An electron around a charged core in a ring with a magnetic field: local-energy bounds

In effective atomic units, H = ½(−i∇ + A)² − 1/r acts in the 2D continuum region 1 < r < 2, with ψ = 0 on both walls. The vector potential A_φ = 2r describes a uniform field B = 4. States go as e^(imφ). Bound E, the second level with m = −2, from both sides. Levels are counted within that sector.

Bounds, including intermediate ones, are rounded outwards (lower ones down, upper ones up). Gaps and shortfalls come from the printed numbers.

Here ½(m/r + A_φ)² = 2/r² − 4 + 2r². Since −1/r − 4 + 2r² ≥ −3, and the second level without it is at least 20.65, E ≥ 17.65. The terms −4 + 2r² are at least −2. Removing the walls at r = 1 and 2 lowers every level, to the Coulomb level n = 2 + 3/2 = 7/2, so E ≥ −1²/(2·3.5²) − 2 ≥ −2.041. A share 0.062 of the kinetic energy holds −1/r above its level n = 5/2, −0.08/0.062. The other 0.938 sees the empty cavity, whose second level exceeds 20.65, so E ≥ 0.938·20.65 − 0.08/0.062 − 2 ≥ 16.07.

Put r = 1 + x and write the radial function as f(x). On 0 < x < 1,
  Hf = [−(1 + 2x + x²)f″ − (1 + x)f′ − (2 + 2x − 16x² − 16x³ − 4x⁴)f]/(2 + 4x + 2x²).
The boundary conditions are f(0) = 0 and f(1) = 0. Any such f with one simple node and a bounded local energy e = Hf/f is the second eigenfunction of H − e, with eigenvalue 0, so E lies between the extremes of e. The node is put at x = 1/2. For e to stay finite, f needs f″(0) = −f′(0), f″(1) = −½f′(1) and f″(1/2) = −(2/3)f′(1/2).

The simplest choice is f = 502x − 251x² − 4552x³ + 8273x⁴ − 4752x⁵ + 780x⁶ = x(1 − x)(1 − 2x)(502 + 1255x − 1791x² + 390x³). Then e = (13656 + 25721x + 10852x² + 8437x³ − 3674x⁴ − 8698x⁵ − 462x⁶ + 780x⁷)/(502 + 2259x + 1221x² − 1937x³ − 1011x⁴ + 390x⁵), which is least near x = 0.41 and greatest at x = 1, so 17.8 ≤ E ≤ 32.8.

Degree 8 allows:
  f = x(1 − x)(1 − 2x)(6 + 15x − 12x² − 10x³ − x⁴ + 6x⁵) = 6x − 3x² − 45x³ + 56x⁴ + 5x⁵ − 11x⁶ − 20x⁷ + 12x⁸,
  f′ = 6 − 6x − 135x² + 224x³ + 25x⁴ − 66x⁵ − 140x⁶ + 96x⁷,
  f″ = −6 − 270x + 672x² + 100x³ − 330x⁴ − 840x⁵ + 672x⁶,
  (2 + 4x + 2x²)·Hf = 270x + 9x² − 1071x³ − 765x⁴ + 575x⁵ + 1720x⁶ + 398x⁷ − 624x⁸ − 500x⁹ − 172x¹⁰ + 112x¹¹ + 48x¹²,
  e = (270 + 819x + 846x² + 135x³ − 712x⁴ − 686x⁵ − 236x⁶ + 40x⁷ + 92x⁸ + 24x⁹)/(12 + 54x + 48x² − 38x³ − 66x⁴ − 12x⁵ + 22x⁶ + 12x⁷).
Expand both polynomials in x^j(1 − x)^(9 − j):
j | numerator | denominator | ratio
0 | 270 | 12 | 22.50
1 | 3249 | 162 | 20.06
2 | 17118 | 912 | 18.77
3 | 51669 | 2818 | 18.34
4 | 97748 | 5250 | 18.62
5 | 118739 | 6060 | 19.59
6 | 90754 | 4266 | 21.27
7 | 40539 | 1728 | 23.46
8 | 8874 | 360 | 24.65
9 | 592 | 32 | 18.50
The denominators are positive, so f has no other zero and e is a weighted mean of the ratios. Rows 3 and 8, rounded outwards, prove 18.33 ≤ E ≤ 24.65. Subdivision sharpens that to 18.50 ≤ E ≤ 22.58, with e least at x = 1.

The next level in the sector is Δ ≈ 24.7 higher. Polynomials that share a numerical solution's node, near x = 0.4836, are fitted to flatten e about its energy. Checked exactly, they give:
degree | lower | upper | gap/Δ | seconds
8 | 20.27 | 20.91 | 0.026 | 0.02
10 | 20.616 | 20.639 | 9.3e-4 | 0.02
12 | 20.62756 | 20.62792 | 1.5e-5 | 0.03
14 | 20.627725 | 20.627745 | 8.1e-7 | 0.05

At E ≈ 20.63 the eigenfunction's series begins x − 0.5x² − 6.88x³ + 3.52x⁴ + 13.9x⁵, and f/6 begins x − 0.5x² − 7.5x³ + 9.33x⁴ + 0.833x⁵. The printed f of degree 8 has ⟨r⟩ ≈ 1.495, against 1.507 for the eigenfunction (both uncertified). Its bounds are 0.17 Δ apart, while its mean energy is only 0.0016 Δ below E (from unrounded values). With the node held at 1/2, the fit of degree 14 gives only 18.8 ≤ E ≤ 22.4, a gap of 0.15 Δ. The comparison bounds fall short of the best upper bound by 0.12 Δ (potential's minimum), 0.92 Δ (free atom) and 0.18 Δ (shared kinetic energy).

Local-energy bounds on the same level as the outer wall moves:
outer wall's r | lower | upper
1.7 | 40.336 | 40.337
1.9 | 24.959 | 24.960
2 | 20.627 | 20.628
2.3 | 13.578 | 13.579